Two bosons in a triple well, in one dimension

Two bosons (ħ = m = 1) move in the continuum on the whole line, in the potential v(x) = −2/cosh²((x + 2.5)/0.75) − 3/cosh²(x/0.75) − 3/cosh²((x − 2.5)/0.75). They have the softened dipolar repulsion w(r) = 0.5/(r² + 0.5625)^(3/2). E is the lowest level, and E′ the second level.

Bounds, including those on v, orbital energies and Onsager's cost, are rounded outwards (lower ones down, upper ones up). Gaps come from the printed numbers.

Cutting the line at ±8 with Neumann conditions can only lower E, and v ≥ −0.001 outside. With one or two particles out there, their repulsion dropped and the rest bounded as below, the energy is at least −1.900 − 0.001 = −1.901 or −2 × 0.001 = −0.002. So a lower bound for |x| < 8 holds on the whole line, up to −1.901.

Inside the cuts, orbitals 1 to 4 have energies of at least −1.8998, −1.7122, −1.0713, −0.2773. Dropping w gives E ≥ −2 × 1.8998 = −3.7996.

Onsager: w is positive definite, so the two particles with countercharges 0.1, 0.7 and 0.6 at −2.5, 0 and 2.5 have energy ≥ 0, self-terms included. In place of their repulsion, v gains 0.1w(|x + 2.5|) + 0.7w(|x|) + 0.6w(|x − 2.5|), at a cost of ½(2 + 0.1² + 0.7² + 0.6²)w(0) + 0.49w(2.5) + 0.06w(5) ≤ 1.709. The new levels inside the cuts give E ≥ −2 × 1.378 − 1.709 = −4.465, worse than dropping w.

A preliminary trial state gives E ≤ −3.61. Bazley's inequality w ≥ P[P(w + c)⁻¹P]⁻¹P − c holds for any projection P and shift c > 0. If P keeps the orbital products with energy under the cutoff −3.61 + c, all others stay at or above −3.61, and a finite matrix gives the bound. For the orbitals (1,1) alone, ⟨w⟩ ≈ 0.366 would become 1/3.334 − 0.15 ≈ 0.150 at c = 0.15. The cutoff −3.46 keeps (1,1) and (1,2), where 1/(w + 0.15) ≈ [[3.334, −0.368], [−0.368, 1.845]]. From unrounded entries and orbital energies, H becomes [[−3.643, 0.061], [0.061, −3.207]], which gives −3.652. The best trial state's main configurations in the first eight orbitals have these uncertified weights.
orbitals | energy | in that matrix's lowest state | in the best trial state
(1,1) | −2 × 1.8998 = −3.7996 | 0.9813 | 0.7571
(2,2) | −2 × 1.7122 = −3.4244 | left out | 0.2185
(1,2) | −1.8998 − 1.7122 = −3.6120 | 0.0187 | 0.0198
(1,3) | −1.8998 − 1.0713 = −2.9711 | left out | 0.0019
(1,4) | −1.8998 − 0.2773 = −2.1771 | left out | 0.0015
(2,3) | −1.7122 − 1.0713 = −2.7835 | left out | 0.0003
(4,4) | −2 × 0.2773 = −0.5546 | left out | 0.0003
all others | – | under 0.0005 | 0.0006

Rayleigh–Ritz with walls at ±8 gives upper bounds, and gaps are relative to w's effect, 0.187.
c | cutoff | Neumann states | lower | upper | gap | time
0.15 | −3.46 | 2 | −3.66 | −3.44 | 118% | 50 ms
1.5 | −2.11 | 7 | −3.6152 | −3.6098 | 2.9% | 50 ms
3 | −0.61 | 26 | −3.6131 | −3.6105 | 1.4% | 50 ms
5 | 1.39 | 70 | −3.61254 | −3.61201 | 0.28% | 70 ms
10 | 6.39 | 178 | −3.612385 | −3.612310 | 0.040% | 0.11 s
30 | 26.39 | 600 | −3.6123640 | −3.6123614 | 0.0014% | 0.67 s
With fewer states, Neumann cuts at ±3 give −4.038 inside but only −4.213 outside, and walls there give −3.158. Neumann cuts at ±5 give −3.614 inside and −1.916 outside, and walls there give −3.611. Altogether −3.6123640 ≤ E ≤ −3.6123614.

The same method encloses the other states.
state | bound without w (inside the cuts) | main orbitals and weight | lower | upper | minus E
second level | −3.6120 | (1,2), 63% | −3.074251 | −3.074237 | [0.5381104, 0.5381270]
third level | −3.4244 | (2,2), 60% | −2.932268 | −2.932250 | [0.6800934, 0.6801140]

Other repulsions give:
w | E | E′ − E
0.05/(r² + 0.5625)^(3/2) | [−3.76556, −3.76554] | [0.21632, 0.21635]
0.125/(r² + 0.5625)^(3/2) | [−3.72398, −3.72397] | [0.26622, 0.26624]
0.25/(r² + 0.5625)^(3/2) | [−3.67384, −3.67382] | [0.36074, 0.36077]
0.75/(r² + 0.5625)^(3/2) | [−3.57231, −3.57230] | [0.60568, 0.60571]